Stark shift of chloroacetyl bromide at 1 kV/cm

Treat chloroacetyl bromide (SMILES O=C(Br)CCl), with the dihedral O–C–C–Cl near 115°, as a rigid rotor with principal axes a, b and c, ignoring nuclear spin and any torsion or inversion (whose tunnelling can average away a component of a real dipole). Its calculated dipole (B3LYP/def2-SVPD) is 1.18 D along the a axis and 1.77 D along the c axis. With no angular momentum about the field, a state is a function of the field's direction n = (x, y, z) in the frame (a, b, c). In GHz, with its rounded rotational constants, a coupling of 0.5034 per D·kV/cm and L = −i n×∇ on the unit sphere,

H = 3.79 L_x² + 1.48 L_y² + 1.13 L_z² − 0.594x − 0.891z.

Bound its lowest eigenvalue E, and how well 1 kV/cm orients the dipole. All claims are about this model, not about experiment.

Bounds, including derived ones and any figure marked "at least", are rounded outwards (lower ones down, upper ones up), and the field term's minimum is rounded down. Gaps and percentages come from the printed bounds.

The field term alone gives E ≥ −1.07085. To use the kinetic energy, take Barta's bound E ≥ min Hψ/ψ with ψ = exp(k·n). The linear part of this local energy is (2.61k_x − 0.594)x + (5.27k_z − 0.891)z, when k_y = 0, and the rest is −3.79(n×k)_x² − 1.48(n×k)_y² − 1.13(n×k)_z². Cancelling the linear part, with k ≈ (0.228, 0, 0.169), proves E ≥ −0.1669. The better choice k = (0.21, 0, 0.16) has

Hψ/ψ ≈ −0.0459x − 0.0478z − 0.03789x² + 0.09946xz − 0.14686y² − 0.06527z².

Add 0.1469(x² + y² + z² − 1), which is zero, and complete the squares:

0.109(x + 0.4562z − 0.2105)² + 4.3×10⁻⁵ y² + 0.05895(z − 0.2278)² − 0.15479.

Done in exact fractions, this gives E ≥ −0.1548.

From above, k = (0.22, 0, 0.167) has |⟨n⟩| = coth 2|k| − 1/(2|k|) = 0.180496, with |k| = 0.276205, and energy (0.180496/0.276205)(1.305·0.22² + 2.635·0.167² − 0.594·0.22 − 0.891·0.167). Hence E ≤ −0.09333.

For a convergent ladder, keep the spherical harmonics up to J, and within the rest replace the field term by its minimum, about −1.07085. That lowers H and leaves only shell J + 1 coupled; higher shells lie above 1.13(J + 2)(J + 3) − 1.07085. At J = 0 the coupled levels solve E = −0.594²/[3(1.539 − E)] − 0.891²/[3(4.199 − E)], the rest of shell 1 lies at 3.849, and the bound is the least of all these.

J | lower | Ritz (upper) | gap/|E| | time
0 | −0.14 | 0 | 150% | 6 ms
1 | −0.09357 | −0.09285 | 0.77% | 5 ms
2 | −0.09350036 | −0.09349957 | 0.00084% | 5 ms
3 | −0.093500317 | −0.093500316 | 1.1×10⁻⁶% | 8 ms

So the exponentials miss E by 66% from below and 0.18% from above, and the ladder passes them at J = 0 and J = 2. Second-order perturbation theory, −(0.594²/2.61 + 0.891²/5.27)/3 = −0.09528, is too low by at least 0.0017. Harmonic libration about the field, with quanta 1.780 and 2.523, gives half their sum less 1.07085, or 1.08065, too high by at least 1.1. Taken alone, the dipole along a gives [−0.044508, −0.044507] and the dipole along c gives [−0.049883, −0.049882]; their sum is too low by at least 0.00088.

E is concave in the field, and its slope against the relative field is −√(0.594² + 0.891²)⟨cos⟩, for the angle between dipole and field. At 0.99 and 1.01 kV/cm it is at least −0.091673 and −0.095345, against at most −0.0935 midway. So (−0.091673 + 0.0935)/0.01 ≤ √(0.594² + 0.891²)⟨cos⟩ ≤ (−0.0935 + 0.095345)/0.01, and for chloroacetyl bromide ⟨cos⟩ lies in [0.1706, 0.1723]. The last Ritz state has ⟨n⟩ = (0.145, 0, 0.109), uncertified, for a dipole along (0.555, 0, 0.832). The next eigenvalue of this H, 2.61 above E without a field, lies in [2.615778, 2.615779] by the last row's matrices, which is 2.70927 to 2.70928 above it.

Gaps and ratios use the printed bounds unless stated. Intermediate decimals and uncertified values are each rounded from full precision, but the libration estimate uses the printed ones. The comparisons with E use the table's best bounds, which are tighter than the worked exponentials'.